The spatial extent of SiF from energy bounds alone

SiF has a bond of 1.62 Å, with z pointing from Si to F. Ĥ is the Coulomb Hamiltonian of 11 electrons (12 more are frozen) in 8 orbitals: 5σ² 6σ² 2π⁴ 7σ² 3π¹ of Hartree–Fock (ROHF) in cc-pVTZ, and the 2 virtual combinations closest to the STO-3G space. Its rounded integrals define a finite-basis problem, not the continuum one. Energies are in mEh, with totals counted from E(ROHF) = −388.409 Eh. The spin-averaged Fock levels are 5σ −1588 (91% on F), 6σ −750 (79% on F), 2π −665/−657, 7σ −467 (88% on Si), 3π −95/141 and 8σ 404 (82% on Si). Percentages are uncertified weights of orbitals on atoms and, below, of vectors in excitations i → a of the ROHF determinant (only the largest are listed).

ψ is the lowest of 252 ²B₁ states (in C₂v), and A is the spatial extent, Σr² over the 11 active electrons, about the centre of nuclear charge (in a₀²). Operators are projected on these states. Enclose ⟨A⟩ in ψ from the concavity of the lowest energy of Ĥ + λA, using a sharp floor under the second level and these trial states, found anew at each λ in fixed orbitals: configuration interaction truncated by excitation rank. Bounds are rounded outwards. Widths are taken from the printed bounds; other table entries, intermediate steps and diagnostics use unrounded values.

As exceptions, the worked example's bounds on ⟨A⟩, its δ, each λ* and ratios quoted in the text come from the printed numbers. The Ritz bound U is rounded up, and Temple's L down.

Shell by shell, ROHF gives 2×4.211 (5σ) + 2×5.188 (6σ) + 4×4.984 (2π) + 2×9.194 (7σ) + 10.891 (3π) ≈ 68.01. A's spectrum lies between A₋ = 52.1 and A₊ = 84.1. With ψ as a trial state, the lowest ²B₁ level of Ĥ + λ(A − 68) obeys E₀(λ) ≤ E₀(0) + λ(⟨A⟩ − 68). So ⟨A⟩ is enclosed by a Ritz bound U ≥ E₀(0) and Temple's L = E − σ²/(β − E) ≤ E₀(±λ), where E and σ are a trial state's mean energy and spread. β is the second level (at λ = 0, 89% 2π → 3π) rounded down, and is proved by an untimed Cholesky factorization after lifting the lowest state. λ is in mEh per a₀².

CISD (57 functions) has U = −27.90. At λ = 20, L = −37.706 − 59.650²/(387 + 37.706) ≈ −46.09, so ⟨A⟩ ≥ 68 + (−46.09 + 27.90)/20 ≈ 67.0. At λ = −20, L = −31.803 − 54.310²/(274 + 31.803) ≈ −41.45, so ⟨A⟩ ≤ 68 + (−27.90 + 41.45)/20 ≈ 68.7.
λ | E | σ | β | L | ⟨A⟩
−100 | −252.73 | 136 | −113 | −384.90 | ≤ 71.6
−50 | −57.74 | 60.2 | 100 | −80.69 | ≤ 69.1
−20 | −31.80 | 54.3 | 274 | −41.45 | ≤ 68.7
−10 | −28.34 | 54.3 | 325 | −36.71 | ≤ 68.9
−5 | −27.72 | 54.7 | 348 | −35.69 | ≤ 69.6
0 | −27.90 | 55.2 | 369 | −35.59 | –
5 | −28.93 | 56.0 | 386 | −36.50 | ≥ 66.2
10 | −30.87 | 57.0 | 392 | −38.56 | ≥ 66.9
20 | −37.71 | 59.6 | 387 | −46.09 | ≥ 67.0
50 | −85.81 | 72.0 | 250 | −101.27 | ≥ 66.5
100 | −275.03 | 95.3 | −191 | −383.18 | ≥ 64.4

Summed over excited states, the uncertified curvature −E₀″(0) is χ = 2×1.29²/541 (88% 7σ → 8σ) + 2×2.28²/616 (53% 7σ → 8σ) + 2×0.898²/647 (60% 7σ² → 3π²) + 2×1.31²/777 (77% 6σ → 8σ) + … ≈ 0.0347. If the uncertainty δ = U − L(0) = 7.69 and χ stayed constant, ±λ would give a width of 2δ/λ + χλ, which is least, 1.5, at λ* = √(15.38/0.0347) ≈ 21. Of the actual 1.7, rounding aside, about 49% comes from the errors of L, 44% from curvature and the rest from the error of U.

For each trial space, trying round λ in a range set by λ*, the excitation gap and A's spread, and with the width in units of 0.140, the distance from ROHF's 68.013 to the uncertified true 67.873:
trial | dimension | ms each | δ | λ* | best λ tried | lower | upper | width
ROHF | 1 | <0.1 | 100 | 76 | 50, −20 | 62 | 76 | 100
CIS | 10 | 0.2 | 100 | 76 | ±50 | 64.7 | 74.2 | 68
CISD | 57 | 0.2 | 7.7 | 21 | ±20 | 67.0 | 68.7 | 12
CISDT | 152 | 1 | 1.4 | 9.0 | ±10 | 67.54 | 68.19 | 4.6
CISDTQ | 234 | 2 | 0.024 | 1.2 | ±1 | 67.831 | 67.915 | 0.60

From CISD to CISDTQ, δ shrinks 320-fold and the width 20-fold. The ROHF value, 68.0129, is first excluded by CISDTQ, and that proves that correlation in this space lowers ⟨A⟩ by 0.097 to 0.182 a₀². Of the uncertified shift, −0.140, changes of occupation (chiefly 6σ −0.009, 2π −0.009, 7σ −0.035, 3π +0.039 and 8σ +0.016) supply −0.086. The other −0.054 is off-diagonal, A_pq times the density matrix, with its largest terms from 6σ–8σ (2×1.13×(−0.0201) ≈ −0.045), 7σ–8σ (2×2.06×(−0.00982) ≈ −0.040) and 5σ–6σ (2×2.06×0.00314 ≈ 0.013).

Varying Si–F, with new orbitals, CISDTQ gives:
Si–F | ROHF value | β − U | δ | λ | lower | upper
1.40 Å | 60.58 | 489 | 0.015 | ±1 | 60.461 | 60.514
1.62 Å | 68.01 | 398 | 0.024 | ±1 | 67.831 | 67.915
1.90 Å | 79.17 | 307 | 0.044 | ±1 | 78.86 | 79.02
2.20 Å | 93.3 | 239 | 0.062 | ±1 | 92.86 | 93.08
2.60 Å | 115.76 | 181 | 0.051 | ±1 | 115.16 | 115.42

So ⟨A⟩ rises at each step from 1.40 Å to 2.60 Å.